The saturation field of the Hubbard model on the two-leg ladder

Spin-½ electrons move on an infinite one-dimensional lattice with sites A and B in each cell. Each cell's bonds, with the far end's cell offset in brackets, are of two types:
  α (legs): A–A(1), B–B(1)
  β (rungs): A–B
Each site has three bonds.

  H = −Σ_bonds t T_ij + Σ_sites U d_i,

with T_ij = Σ_σ (c†_iσ c_jσ + h.c.), n_i = n_i↑ + n_i↓ and d_i = n_i↑ n_i↓. Here t = 1 and U = 8. There is n = 1 electron per site. A field adds −ω times the total Sᶻ. What is the least ω = ω_c at which the state with all spins up is a ground state?

Bounds are rounded outwards (lower ones down, upper ones up), and Lanczos's values of Δ up; a tiny safety margin can shift even round values. Percentages come from the printed bounds.

A lower bound on ω_c. The polarized state cannot hop, and is an eigenstate of H with energy 0 per site. If one flipped spin changes H by Δ, a dilute gas of them wins for ω < −Δ. Apply S⁻_A − S⁻_B, summed over the cells R with phase exp(ikR) at k = π. Lanczos's recursion from this state has the diagonal elements 0, 8, 8, 8, 8 and squared couplings 12, 40/3, 124/15, 1212/155. Two vectors give Δ = 4 − √(16 + 12) ≤ −1.2915, and further ones −1.4852, −1.5069 and −1.5092.
A larger basis has every configuration, up to translation, that H reaches in a few steps from a flip within one site. With 96 of them, the lowest Δ is about −0.472 at k = 0, −0.546 at π/6, −0.744 at π/3, −1.007 at π/2, −1.262 at 2π/3, −1.444 at 5π/6 and −1.510 at π. At k = π the proved bounds are:
steps | configurations | ω_c is at least
1 | 8 | 1.2915
2 | 16 | 1.4858
3 | 24 | 1.5072
4 | 32 | 1.5093
6 | 48 | 1.5096
Going on to 96 configurations adds nothing at this precision.
The flip can also fall apart. A hole at k = π changes H by at most −3.0000, and a distant down electron at k = 0 by at most 5.0000, which together prove nothing.

An upper bound. Spread the terms of one cell of H − ωSᶻ − μ Σ n_i over equivalent places in a cluster operator h, or in several (I, II, …). The whole is then a positive sum of symmetric copies of these, so if all spins up is lowest in each, it is an exact ground state. The table has the least ω for which this was proved, with each type of term's total shared equally and with the shares optimized. In equal sharing, each of several clusters counts once for every symmetric copy that it has per cell. All sites are equivalent. Sites are named by position, so B1 is site B of cell 1.
row | sites | bonds | equal weights | optimized | excess over 1.5096 | seconds
(a) | A0 B0; A0 A1 | 1β; 1α | 3.212 | 3.212 | 113% | <0.1
(b) | A0 B0 A1 | 1α 1β | 3.513 | 2.436 | 61% | 0.1
(c) | A0 B0 A1 B1 | 2α 2β | 2.246 | 2.246 | 49% | <0.1
(d) | A0 A1 B1 A2 | 2α 1β | 3.255 | 2.001 | 33% | 0.1
(e) | A0 B0 A1 B1 A2 | 3α 2β | 2.373 | 1.853 | 23% | 0.4
(f) | A0 B0 A1 B1 A2 B2 | 4α 3β | 2.096 | 1.721 | 14% | 0.8
(g) | A0 B0 A1 B1 A2 B2 A3 | 5α 3β | 2.175 | 1.634 | 8.2% | 5

Row (a), with sites numbered from 1 as listed, has bonds β 12 in I and α 12 in II. At ω = 3.22 and μ = 1.405, take
  h on I = −T_12 + 5.333(d_1 + d_2)/2 − 0.937(n_1 + n_2)/2 − 2.147(Sᶻ_1 + Sᶻ_2)/2.
  h on II = −2 T_12 + 10.667(d_1 + d_2)/2 − 1.873(n_1 + n_2)/2 − 4.293(Sᶻ_1 + Sᶻ_2)/2.
All spins up has −2.0105 and −4.0195. With Sᶻ lower by ½, 1, 3/2, … the lowest levels exceed that by about 0.005, 0.003, 1.08, 2.15 on I; 0.01, 0.006, 2.16, 4.29 on II. So ω_c ≤ 3.22. The table's 3.212 has a separate certificate, not shown, with less rounded coefficients.

Row (b) has bonds α 13, β 12. At ω = 2.44 and μ = 4, take
  h = −2 T_13 − T_12 + 12.136 d_1 − 0.398 d_2 + 4.262 d_3 − 6.068 n_1 + 0.199 n_2 − 2.131 n_3 − 2.439 Sᶻ_1 − 0.737 Sᶻ_2 − 1.704 Sᶻ_3.
All spins up has −10.44. The levels exceed that by about 0.001, 0.003, 0.34, 0.84, 4.05, 4.88. So ω_c ≤ 2.44. The table's 2.436 has a separate certificate.

Row (e) has bonds α 13 24 35, β 12 34. At ω = 1.86 and μ = 4, take
  h = −1.027 T_13 − 0.146 T_24 − 0.827 T_35 − 0.162 T_12 − 0.838 T_34 + 2.596 d_1 − 0.109 d_2 + 10.482 d_3 + 2.104 d_4 + 0.927 d_5 − 1.298 n_1 + 0.054 n_2 − 5.241 n_3 − 1.052 n_4 − 0.463 n_5 − 0.755 Sᶻ_1 − 0.193 Sᶻ_2 − 1.665 Sᶻ_3 − 0.582 Sᶻ_4 − 0.525 Sᶻ_5.
All spins up has −9.86. The levels exceed that by about 0.0008, 0.003, 0.06, 0.18, 0.50, 0.66, 1.02, 1.21, 3.48, 3.72. So ω_c ≤ 1.86. The table's 1.853 has a separate certificate.

Row (f) has bonds α 13 24 35 46, β 12 34 56. At ω = 1.73 and μ = 4.768, take
  h = −2(T_13 + T_24 + T_35 + T_46)/4 − 0.145(T_12 + T_56)/2 − 0.855 T_34 + 3.099(d_1 + d_2 + d_5 + d_6)/4 + 12.901(d_3 + d_4)/2 − 2.574(n_1 + n_2 + n_5 + n_6)/4 − 6.962(n_3 + n_4)/2 − 1.353(Sᶻ_1 + Sᶻ_2 + Sᶻ_5 + Sᶻ_6)/4 − 2.107(Sᶻ_3 + Sᶻ_4)/2.
All spins up has −11.266. The levels exceed that by about 0.04, 0.003, 0.12, 0.18, 0.32, 0.43, 0.57, 0.72, 1.49, 1.70, 3.09, 3.46. So ω_c ≤ 1.73. The table's 1.721 has a separate certificate.

Row (g) is best, and equal weights reach only 2.096. Result: 1.5096 ≤ ω_c ≤ 1.634. So no larger complex can lie more than 0.1244 per flip below the best of the trial states. The upper bound comes from row (g), by a separate certificate that is not shown.